Stability against breakup of t t d̄ d̄

Four point charges move in continuous three-dimensional space, with H = Σ pᵢ²/2mᵢ + Σᵢ<ⱼ qᵢqⱼ/rᵢⱼ and ħ = 1. Particles 1 to 4 are t, t, d̄, d̄, with charges +1, +1, −1, −1 and masses 26.58, 26.58, 17.75, 17.75 in muon masses, so that energies are in muonic hartree. Only Coulomb forces act, and nothing decays. E is the bottom of the spectrum, at zero total momentum, with identical particles symmetric in space. Labels such as 13 name groups of particles. Is there a bound state, and by how much?

All bounds are rounded outwards (lower ones down, upper ones up), with T and the required −V rounded up. Percentages come from the printed numbers and, except the first trial function's, are rounded down.

By the HVZ theorem the continuum starts at the lowest breakup into two fragments. A trial energy proves binding only against lower bounds on those. A fragment with no attraction counts as 0, and a pair with attraction −g/r and ν = 1/mᵢ + 1/mⱼ has −g²/(2ν). Triples are bounded below by a verified local energy (Barta) or by their pairs. Upper bounds come from Gaussians or from their own breakups. Rounded outwards:
13 (t d̄), 14, 23, 24: g = 1, ν = 1/26.58 + 1/17.75, energy [−5.3214, −5.3213]
123 (t t d̄), 124: [−5.6303, −5.6030], at least 5.2% below its pair 13
134 (t d̄ d̄), 234: [−5.5945, −5.5639], at least 4.5% below its pair 13

The breakups, up to symmetry, are:
fragments | their charges | energy
13 + 24 | 0, 0 | [−10.6428, −10.6426]
123 + 4 | +1, −1 | [−5.6303, −5.6030]
134 + 2 | −1, +1 | [−5.5945, −5.5639]
12 + 34 | +2, −2 | 0
The lowest is 13 + 24.

A first trial function is exp(−Σ aᵢⱼrᵢⱼ²), with a₁₃ = a₁₄ = a₂₃ = a₂₄ = 14 and the rest zero. Its kinetic energy is (3/2)Σaν ≈ (3/2)(4 × 14 × 0.09396) ≈ 7.89. Each ⟨1/r⟩ is √(8/(πΩ)), where Ω is the pair's resistance in a network of conductances aᵢⱼ: Ω₁₂ = 0.07143, Ω₁₃ = Ω₁₄ = Ω₂₃ = Ω₂₄ = 0.05357, Ω₃₄ = 0.07143. The potential energy is 5.971 − 4 × 6.895 + 5.971 ≈ −15.64. The total, about −7.75, is 27% short of −10.6428.

Sums of such Gaussians, symmetrized and with every aᵢⱼ locally optimized as a random search adds terms, under a growing cap on their widths, give in ball arithmetic the upper bounds U. Margins are relative, and rounded down.
Gaussians | U | margin below −10.6428 | seconds
1 | −9.73 | −8.58% | 0.08
3 | −10.62 | −0.215% | 0.3
8 | −10.92 | 2.60% | 0.7
20 | −10.9909 | 3.27% | 2.5
60 | −11.0016 | 3.37% | 6.1
200 | −11.0022 | 3.37% | 26

U first passes −10.6428 with eight Gaussians. The system is bound, by at least 0.359. A separate comparison with the clamped-nuclei curve of H₂ gives E ≥ −12.135, so the binding energy is at most 1.50.

In the last trial state (⟨1/r⟩ is rounded so as to raise the energy, and ⟨r⟩ is uncertified):
pairs | qᵢqⱼ | ⟨1/r⟩ | ⟨r⟩ | ⟨r⟩ of the pair alone
12 | +1 | 4.8074 | 0.274 | –
13, 14, 23, 24 | −1 | 7.8779 | 0.208 | 0.141
34 | +1 | 4.7000 | 0.284 | –
Its potential energy is thus V ≤ −22.004, and its kinetic energy is found to be T ≤ 59.780/m₁ + 59.780/m₂ + 57.725/m₃ + 57.725/m₄. For other masses the same state, best dilated, gives E ≤ −V²/(4T). That proves binding if it's below each breakup whose fragments don't have opposite charges, since a 1/r tail binds any that do. For example:
change | T | E ≤ | those breakups ≥ | verdict
m₁ × 0.8 | 11.565 | −10.466 | −10.159 (13 + 24) | bound
m₁ × 1.25 | 10.553 | −11.470 | −11.107 (13 + 24) | bound
m₃ × 0.8 | 11.816 | −10.244 | −9.950 (13 + 24) | bound
m₃ × 1.25 | 10.352 | −11.692 | −11.368 (13 + 24) | bound
m₁ and m₂ × 0.8 | 12.127 | −9.981 | −9.675 (13 + 24) | bound
m₁ and m₂ × 1.25 | 10.103 | −11.980 | −11.570 (13 + 24) | bound
m₃ and m₄ × 0.8 | 12.629 | −9.584 | −9.256 (13 + 24) | bound
m₃ and m₄ × 1.25 | 9.7015 | −12.476 | −12.093 (13 + 24) | bound
At the original masses it's enough that −V ≥ 21.643 > √(4 × 11.003 × 10.6428). The repulsions add up to at most 9.508 and can only raise thresholds, so they could all be 3.7% stronger.

Suppose that only one level of the trial state's symmetry lay below ρ = −10.6428, which isn't proved. With the state's variance of 0.941 and ρ − U ≥ 0.359, Temple's inequality would give E ≥ −11.002262 − 0.941/0.359 ≥ −13.63, no better than −12.135. A further calculation, which weights the residual by the inverse kinetic energy (Lehmann and Goerisch), would give −11.003233. Without the hypothesis, this shows only that some level lies between that value and ρ.